3-state Potts model on the body-centred tetragonal lattice, with J₁, J₂, J₃, J₄ and J₅

The infinite body-centred tetragonal lattice consists of the integer points (x, y, z) with all three coordinates even or all odd, with metric R² = x² + y² + 3z². Each site has one of 3 colours s, and H = Σ J δ(sᵢ, sⱼ), counting each pair once, with couplings labelled by symmetry class.

class | R² | example | pairs per site
1 | 4 | (0,0,0) to (2,0,0) | 2
2 | 5 | (0,0,0) to (1,1,1) | 4
3 | 8 | (0,0,0) to (2,2,0) | 2
4 | 12 | (0,0,0) to (0,0,2) | 1
5 | 13 | (0,0,0) to (3,1,1) | 8

Bound the ground-state energy per site, E₀, for (J₁, J₂, J₃, J₄, J₅) = (5, −5, 5, −4, −1), (10, 6, 1, 1, 1), (5, 1, −2, 1, −1) and (10, 2, −9, 5, 4).

With spatial averages P = ⟨δ(sᵢ, sⱼ)⟩, the energy per site is E = 2J₁P₁ + 4J₂P₂ + 2J₃P₃ + J₄P₄ + 8J₅P₅. An inequality that holds in every state of a small cluster can be averaged over all the cluster's symmetry images. That makes it a linear constraint on these moments in any configuration, periodic or not. Below, a, b, c, … are the values on a cluster's sites, in order, and brackets give the classes of their pairs. Each step adds a constraint that the last optimum violates, and minimizes E again. The steps were picked from a wider search, with the final certificate known.

For (5, −5, 5, −4, −1), E = 10P₁ − 20P₂ + 10P₃ − 4P₄ − 8P₅. Term by term, E ≥ −32 at the moments (P₁, P₂, P₃, P₄, P₅) = (0, 1, 0, 1, 1).
On the triangle a (0,0,0), b (2,2,0), c (1,1,1) [ac, bc in class 2; ab in 3], weights 1, 1, −1 give ⟨Σ N²⟩ = 3 − 4P₂ + 2P₃ ≥ 1, or L₁ = 1 − 2P₂ + P₃ ≥ 0. Here N is the total weight of the sites of one colour, and 3 integers with a given sum have the least Σ N² when as equal as possible. It was −1 at the last optimum; now linear programming gives E ≥ −22 at (0, 1, 1, 1, 1).
On the triangle a (0,0,0), b (2,0,0), c (1,1,1) [ab in 1; ac, bc in 2], weights 1, 1, −1 give ⟨Σ N²⟩ = 3 + 2P₁ − 4P₂ ≥ 1, or L₂ = 1 + P₁ − 2P₂ ≥ 0. It was −1, but (0, 1/2, 0, 1, 1) still reaches −22.
On (0,0,0), (3,1,1), (1,3,1) [bc in 3; ab, ac in 5], weights −1, 1, 1 give ⟨Σ N²⟩ = 3 + 2P₃ − 4P₅ ≥ 1, or L₃ = 1 + P₃ − 2P₅ ≥ 0. It was −1; now E ≥ −18 at (0, 1/2, 0, 1, 1/2).
On the tetrahedron a (0,0,0), b (2,0,0), c (0,2,0), d (1,1,1) [ab, ac in 1; ad, bd, cd in 2; bc in 3], weights 1, 1, 1, −1 give ⟨Σ N²⟩ = 4 + 4P₁ − 6P₂ + 2P₃ ≥ 1+1, or L₄ = 1 + 2P₁ − 3P₂ + P₃ ≥ 0. It was −1/2; now E ≥ −16 at (1/3, 2/3, 1/3, 1, 2/3).
On a (0,0,0), b (2,0,0), c (0,2,0), d (1,−1,1), e (−1,1,1) [ab, ac in 1; ad, ae, bd, ce in 2; bc, de in 3; be, cd in 5], weights 1, 1, 1, −1, −1 give ⟨Σ N²⟩ = 5 + 4P₁ − 8P₂ + 4P₃ − 4P₅ ≥ 1, or L₅ = 1 + P₁ − 2P₂ + P₃ − P₅ ≥ 0. It was −1/3; now E ≥ −27/2 at (1/4, 1/2, 0, 1, 1/4).
On a (0,0,0), b (2,0,0), c (0,2,0), d (2,2,0), e (−1,1,1), f (1,1,1) [ab, ac, bd, cd, ef in 1; ae, af, bf, ce, cf, df in 2; ad, bc in 3; be, de in 5], weights 1, 1, 1, 1, −1, −1 give ⟨Σ N²⟩ = 6 + 10P₁ − 12P₂ + 4P₃ − 4P₅ ≥ 1+1, or L₆ = 2 + 5P₁ − 6P₂ + 2P₃ − 2P₅ ≥ 0. It was −1/4; now E ≥ −40/3 at (1/3, 1/2, 0, 1, 1/3).
On a (0,0,0), b (2,0,0), c (0,2,0), d (2,2,0), e (1,−1,1), f (−1,1,1), g (1,1,1) [ab, ac, bd, cd, eg, fg in 1; ae, af, ag, be, bg, cf, cg, dg in 2; ad, bc, ef in 3; bf, ce, de, df in 5], weights 1, 1, 1, 1, −1, −1, −1 give ⟨Σ N²⟩ = 7 + 12P₁ − 16P₂ + 6P₃ − 8P₅ ≥ 1, or L₇ = 3 + 6P₁ − 8P₂ + 3P₃ − 4P₅ ≥ 0. It was −1/3; now E ≥ −13 at (1/2, 1/2, 0, 1, 1/2).
The certificate is E + 13 = (10/3)L₁ + (2/3)L₃ + (5/3)L₇ + P₃ + 4(1 − P₄), in which no term is negative. From above, a search of periodic cells suggests colour 1 where y ≡ 0, 1 mod 4; otherwise colour 2 (4-site cell). Per cell 4 of 8, 8 of 16, 0 of 8, 4 of 4 and 16 of 32 pairs are alike, which matches the optimum, so E₀ = −13.
Relative to the ordering energy (a uniformly random configuration’s energy minus this one’s), −4 + 13 = 9, the gap went 211%, 100%, 100%, 56%, 33%, 5.6%, 3.7%, 0, and dropping one constraint reopens it to 11% (L₁) or 3.7% (L₇). Dropping just L₃ costs nothing. The simpler choice of colour 1 everywhere has moments (1, 1, 1, 1, 1), so the certificate's nonzero term is P₃ = 1, and it lies 1 above the lower bound.

For (10, 6, 1, 1, 1), E = 20P₁ + 24P₂ + 2P₃ + P₄ + 8P₅. With L₁ to L₇, E ≥ 0 at (0, 0, 0, 0, 0).
On the tetrahedron a (0,0,0), b (2,0,0), c (1,−1,1), d (1,1,1) [ab, cd in 1; ac, ad, bc, bd in 2], unit weights give ⟨Σ N²⟩ = 4 + 4P₁ + 8P₂ ≥ 4+1+1, or L₈ = −1 + 2P₁ + 4P₂ ≥ 0. It was −1; now E ≥ 6 at (0, 1/4, 0, 0, 0).
On the tetrahedron a (0,0,0), b (0,2,0), c (1,1,1), d (3,1,1) [ab, cd in 1; ac, bc in 2; ad, bd in 5], unit weights give ⟨Σ N²⟩ = 4 + 4P₁ + 4P₂ + 4P₅ ≥ 4+1+1, or L₉ = −1 + 2P₁ + 2P₂ + 2P₅ ≥ 0. It was −1/2; now E ≥ 8 at (0, 1/4, 0, 0, 1/4).
On the square a (0,0,0), b (2,0,0), c (0,2,0), d (2,2,0) [ab, ac, bd, cd in 1; ad, bc in 3], unit weights give ⟨Σ N²⟩ = 4 + 8P₁ + 4P₃ ≥ 4+1+1, or L₁₀ = −1 + 4P₁ + 2P₃ ≥ 0. It was −1; now E ≥ 9 at (0, 1/4, 1/2, 0, 1/4).
On the sites of L₇, unit weights give ⟨Σ N²⟩ = 7 + 12P₁ + 16P₂ + 6P₃ + 8P₅ ≥ 9+4+4, or L₁₁ = −5 + 6P₁ + 8P₂ + 3P₃ + 4P₅ ≥ 0. It was −1/2; now E ≥ 28/3 at (0, 1/4, 2/3, 0, 1/4).
On the octahedron a (0,0,0), b (2,0,0), c (0,2,0), d (1,−1,1), e (−1,1,1), f (1,1,1), with [ab] for δ(a, b), add these lines, whose means follow the arrows:
  4([ab] + [ac] + [df] + [ef]) → 16P₁
  6[af] + 3([ad] + [ae] + [bf] + [cf]) + 2([bd] + [ce]) → 22P₂
  [bc] + [de] → 2P₃
  2([be] + [cd]) → 4P₅
Over 3⁶ states the least sum is 8, so L₁₂ = −4 + 8P₁ + 11P₂ + P₃ + 2P₅ ≥ 0. It was −1/12; now E ≥ 218/23 at (0, 6/23, 15/23, 0, 11/46).
On the tetrahedron a (3,1,−1), b (0,0,0), c (0,2,0), d (3,1,1) [bc in 1; ad in 4; ab, ac, bd, cd in 5], unit weights give ⟨Σ N²⟩ = 4 + 2P₁ + 2P₄ + 8P₅ ≥ 4+1+1, or L₁₃ = −1 + P₁ + P₄ + 4P₅ ≥ 0. It was −1/23; now E ≥ 19/2 at (0, 1/4, 3/4, 0, 1/4).
The certificate is E − 19/2 = (1/2)L₈ + 2L₁₂ + L₁₃ + 2P₁. Take colour 1 at (0,0,0), (0,2,2); colour 2 at (1,1,1), (0,0,2), (1,3,3); otherwise colour 3, with periods (4,0,0), (2,0,2), (0,4,0) (8-site cell). Per cell 0 of 16, 8 of 32, 12 of 16, 0 of 8 and 16 of 64 pairs are alike, which matches the optimum, so E₀ = 19/2.
Relative to the ordering energy, 55/3 − 19/2 = 53/6, the gap went 108%, 40%, 17%, 5.7%, 1.9%, 0.25%, 0, and dropping one constraint reopens it to 1.9% (L₁₂) or 0.25% (L₁₃). Dropping just L₈ costs nothing. For general couplings the multipliers are (2J₂ − 11J₃)/2 on L₈, 2J₃ on L₁₂, 2J₅ − J₃ on L₁₃, 2J₁ − 2J₂ − 4J₃ − 2J₅ on P₁ and J₃ + J₄ − 2J₅ on P₄. Varying J₃ alone, the proof holds for 1 ≤ J₃ ≤ 12/11.

For (5, 1, −2, 1, −1), E = 10P₁ + 4P₂ − 4P₃ + P₄ − 8P₅. With L₁ to L₁₃, E ≥ −11 at (0, 1/4, 1, 0, 1).
On (−2,0,0), (0,2,0), (1,1,1) [bc in 2; ab in 3; ac in 5], weights −1, 1, 1 give ⟨Σ N²⟩ = 3 + 2P₂ − 2P₃ − 2P₅ ≥ 1, or L₁₄ = 1 + P₂ − P₃ − P₅ ≥ 0. It was −3/4; now E ≥ −47/7 at (0, 1/4, 4/7, 0, 19/28).
On (0,0,0), (0,2,0), (3,1,1) [ab in 1; ac, bc in 5], weights 1, 1, −1 give ⟨Σ N²⟩ = 3 + 2P₁ − 4P₅ ≥ 1, or L₁₅ = 1 + P₁ − 2P₅ ≥ 0. It was −5/14; now E ≥ −6 at (0, 1/4, 3/4, 0, 1/2).
The certificate is E + 6 = 4L₁₄ + 2L₁₅ + 8P₁ + P₄. Take colour 1 where x + y + z ≡ 0, 1 mod 4; otherwise colour 2 (4-site cell). Per cell 0 of 8, 8 of 16, 8 of 8, 0 of 4 and 16 of 32 pairs are alike, and the moments are (0, 1/2, 1, 0, 1/2), so E₀ = −6.
Relative to the ordering energy, 1 + 6 = 7, the gap went 71%, 10%, 0, and dropping one constraint reopens it to 14% (L₁₄) or 10% (L₁₅). The simpler choice of colour 1 where x + y + z ≡ 0 mod 3; colour 2 for 1; otherwise colour 3 (3-site cell) has moments (0, 1/4, 1/2, 0, 1/2), so the certificate's nonzero term is L₁₄ = 1/4, and it lies 4·(1/4) = 1 above the lower bound.

For (10, 2, −9, 5, 4), E = 20P₁ + 8P₂ − 18P₃ + 5P₄ + 32P₅. With L₁ to L₁₅, E ≥ −9 at (0, 1/2, 1, 1, 0).
On the sites of L₁₄, weights 1, −1, 1 give ⟨Σ N²⟩ = 3 − 2P₂ − 2P₃ + 2P₅ ≥ 1, or L₁₆ = 1 − P₂ − P₃ + P₅ ≥ 0. It was −1/2; now E ≥ −8 at (0, 1/4, 1, 0, 1/4).
The certificate is E + 8 = 5L₉ + 5L₁₃ + 2L₁₆ + 5P₁ + 16(1 − P₃). Take colour 1 where x + y + z ≡ 0 mod 4; colour 2 for 1; otherwise colour 3 (4-site cell). Per cell 0 of 8, 4 of 16, 8 of 8, 0 of 4 and 8 of 32 pairs are alike, which matches the optimum, so E₀ = −8.
Relative to the ordering energy, 47/3 + 8 = 71/3, the gap went 4.2%, 0, and dropping one constraint reopens it to 4.2% (L₁₆). Dropping just L₉ or L₁₃ costs nothing. As P₄ = −L₉ + L₁₃ − 2L₁₆ + P₁ + 2(1 − P₃), and P₄ ≥ 0 always, any configuration within ε of E₀ has 0 ≤ P₄ ≤ (1/5)ε.

The searches whose results were kept took 0.1 s, with candidate clusters and inequalities already listed.